The total spin of the ground state of a Heisenberg magnet on an open chain of seven sites

Site i has spin sᵢ and spin vector Sᵢ (ħ = 1). How large can the total spin of a ground state be, and how much does a larger spin cost?
  (a) H = S₁·S₂ + S₂·S₃ + S₃·S₄ + S₄·S₅ + S₅·S₆ + S₆·S₇, with all spins 1/2
  (b) H = 2S₁·S₂ + 2S₂·S₃ + S₃·S₄ + S₄·S₅ + S₅·S₆ + 2S₆·S₇, with all spins 1/2

Bounds are rounded outwards (lower ones down, upper ones up). Percentages come from the rounded numbers as printed.

(a) First take a + b − c − d, where a = (1,2)(3,4)(5,6), b = (1,2)(4,5)(6,7), c = (2,3)(4,5)(6,7), d = (1,2)(3,4)(6,7) are products of singlets (↑↓ − ↓↑)/√2, with the free spin up. Between two of them, Sᵢ·Sⱼ is −3/4 or 3/4 times the overlap if their bonds link i to j in an odd or even number of steps, and otherwise 0. So
  ⟨a|H|a⟩ = (3/4)(−1 − 1 − 1) = −9/4
  ⟨a|b⟩ = 1/4, ⟨a|H|b⟩ = (3/16)(−1 − 1 − 1 − 1 − 1) = −15/16
  ⟨a|c⟩ = −1/8, ⟨a|H|c⟩ = (−3/32)(−1 − 1 − 1 − 1 − 1 − 1) = 9/16
  ⟨a|d⟩ = −1/2, ⟨a|H|d⟩ = (−3/8)(−1 − 1 − 1 − 1) = 3/2
  ⟨b|H|b⟩ = (3/4)(−1 − 1 − 1) = −9/4
  ⟨b|c⟩ = −1/2, ⟨b|H|c⟩ = (−3/8)(−1 − 1 − 1 − 1) = 3/2
  ⟨b|d⟩ = −1/2, ⟨b|H|d⟩ = (−3/8)(−1 − 1 − 1 − 1) = 3/2
  ⟨c|H|c⟩ = (3/4)(−1 − 1 − 1) = −9/4
  ⟨c|d⟩ = 1/4, ⟨c|H|d⟩ = (3/16)(−1 − 1 − 1 − 1 − 1) = −15/16
  ⟨d|H|d⟩ = (3/4)(−1 − 1 − 1) = −9/4
and ⟨H⟩ = [−9/4 + 2·(−15/16) − 2·(9/16) − 2·(3/2) − 9/4 − 2·(3/2) − 2·(3/2) − 9/4 + 2·(−15/16) − 9/4]/[1 + 2·(1/4) − 2·(−1/8) − 2·(−1/2) + 1 − 2·(−1/2) − 2·(−1/2) + 1 + 2·(1/4) + 1] = −61/22 ≤ −2.7727.

If the spins of two groups of sites add up to p ≥ q, the scalar product of their spin vectors is at least −q(p + 1). Two groups of sites whose spins add up to p and q have, at total spin S, a scalar product of at least [S(S+1) − p(p+1) − q(q+1)]/2. When a block's field μ equals one of its allowed values of S, S(S+1)/2 − μS is least there. A multiplet of spin 3/2 or more has a member with Σᵢ Sᵢᶻ ≥ 3/2. On it, write H as the sum of the left sides in
  (1/2)[S₁·S₂ − (S₁ + S₂)ᶻ] ≥ (1/2)[(2 − 2·(3/4))/2 − 1] = −3/8
  (1/2)[S₃·S₄ − (S₃ + S₄)ᶻ] ≥ −3/8
  (1/2)[S₄·S₅ − (S₄ + S₅)ᶻ] ≥ −3/8
  (1/2)[S₆·S₇ − (S₆ + S₇)ᶻ] ≥ −3/8
  (1/6)S₂·(S₁ + S₃) ≥ −(1/6)·(1/2)·2 = −1/6
  (1/3)[S₂·(S₁ + S₃) − (3/2)(S₁ + S₂ + S₃)ᶻ] ≥ (1/3)[(15/4 − 3/4 − 2)/2 − 9/4] = −7/12
  (1/2)S₃·(S₂ + S₄) ≥ −(1/2)·(1/2)·2 = −1/2
  (1/2)S₅·(S₄ + S₆) ≥ −1/2
  (1/6)S₆·(S₅ + S₇) ≥ −1/6
  (1/3)[S₆·(S₅ + S₇) − (3/2)(S₅ + S₆ + S₇)ᶻ] ≥ −7/12
  Σᵢ Sᵢᶻ ≥ 3/2
The shared terms add up: 1/2 + 1/6 + 1/3 = 1 for S₁·S₂, S₆·S₇, S₅·S₆; −1/2 − (1/3)·(3/2) + 1 = 0 for S₁ᶻ, S₂ᶻ, S₃ᶻ, S₅ᶻ, S₆ᶻ, S₇ᶻ; 1/2 + 1/2 = 1 for S₃·S₄, S₄·S₅; −1/2 − 1/2 + 1 = 0 for S₄ᶻ; 1/6 + 1/3 + 1/2 = 1 for S₂·S₃. So its energy is at least −5/2 = −2.5.

Every ground state therefore has spin 1/2, and reaching spin 3/2 costs at least −5/2 + 61/22 = 3/11 ≥ 0.2727. Numerically (uncertified) the two energies are −2.836 and −1.951, so that is 31% of the true cost.

(b) First take 2a + 3b − 2c, where a = (1,2)(3,4)(6,7), b = (2,3)(4,5)(6,7), c = (1,2)(4,5)(6,7). So
  ⟨a|H|a⟩ = (3/4)(−2 − 1 − 2) = −15/4
  ⟨a|b⟩ = 1/4, ⟨a|H|b⟩ = (3/16)(−2 − 2 − 1 − 1 − 2) = −3/2
  ⟨a|c⟩ = −1/2, ⟨a|H|c⟩ = (−3/8)(−2 − 1 − 1 − 2) = 9/4
  ⟨b|H|b⟩ = (3/4)(−2 − 1 − 2) = −15/4
  ⟨b|c⟩ = −1/2, ⟨b|H|c⟩ = (−3/8)(−2 − 2 − 1 − 2) = 21/8
  ⟨c|H|c⟩ = (3/4)(−2 − 1 − 2) = −15/4
and ⟨H⟩ = [4·(−15/4) + 12·(−3/2) − 8·(9/4) + 9·(−15/4) − 12·(21/8) + 4·(−15/4)]/[4 + 12·(1/4) − 8·(−1/2) + 9 − 12·(−1/2) + 4] = −35/8 = −4.375.

A multiplet of spin 3/2 or more has a member with Σᵢ Sᵢᶻ ≥ 3/2. On it, write H as the sum of the left sides in
  (1/2)[S₁·S₂ − (S₁ + S₂)ᶻ] ≥ −3/8
  (1/2)[S₃·S₄ − (S₃ + S₄)ᶻ] ≥ −3/8
  S₄·S₅ − (S₄ + S₅)ᶻ ≥ (2 − 2·(3/4))/2 − 1 = −3/4
  S₆·S₇ − (S₆ + S₇)ᶻ ≥ −3/4
  (5/6)S₂·(S₁ + S₃) ≥ −(5/6)·(1/2)·2 = −5/6
  (2/3)[S₂·(S₁ + S₃) − (3/2)(S₁ + S₂ + S₃)ᶻ] ≥ (2/3)[(15/4 − 3/4 − 2)/2 − 9/4] = −7/6
  (1/2)S₃·(S₂ + S₄) ≥ −1/2
  (2/3)S₆·(S₅ + S₇) ≥ −(2/3)·(1/2)·2 = −2/3
  (1/3)[S₆·(S₅ + S₇) − (3/2)(S₅ + S₆ + S₇)ᶻ] ≥ −7/12
  (3/2)Σᵢ Sᵢᶻ ≥ 9/4
Here 1/2 + 5/6 + 2/3 = 2 for S₁·S₂; −1/2 − (2/3)·(3/2) + 3/2 = 0 for S₁ᶻ, S₂ᶻ, S₃ᶻ; 1/2 + 1/2 = 1 for S₃·S₄; −1/2 − 1 + 3/2 = 0 for S₄ᶻ; −1 − (1/3)·(3/2) + 3/2 = 0 for S₅ᶻ, S₆ᶻ, S₇ᶻ; 1 + 2/3 + 1/3 = 2 for S₆·S₇; 5/6 + 2/3 + 1/2 = 2 for S₂·S₃; 2/3 + 1/3 = 1 for S₅·S₆. So its energy is at least −15/4 = −3.75.

Every ground state therefore has spin 1/2, and reaching spin 3/2 costs at least −15/4 + 35/8 = 5/8 = 0.625. Numerically the two energies are −4.487 and −3.290, so that is 52% of the true cost.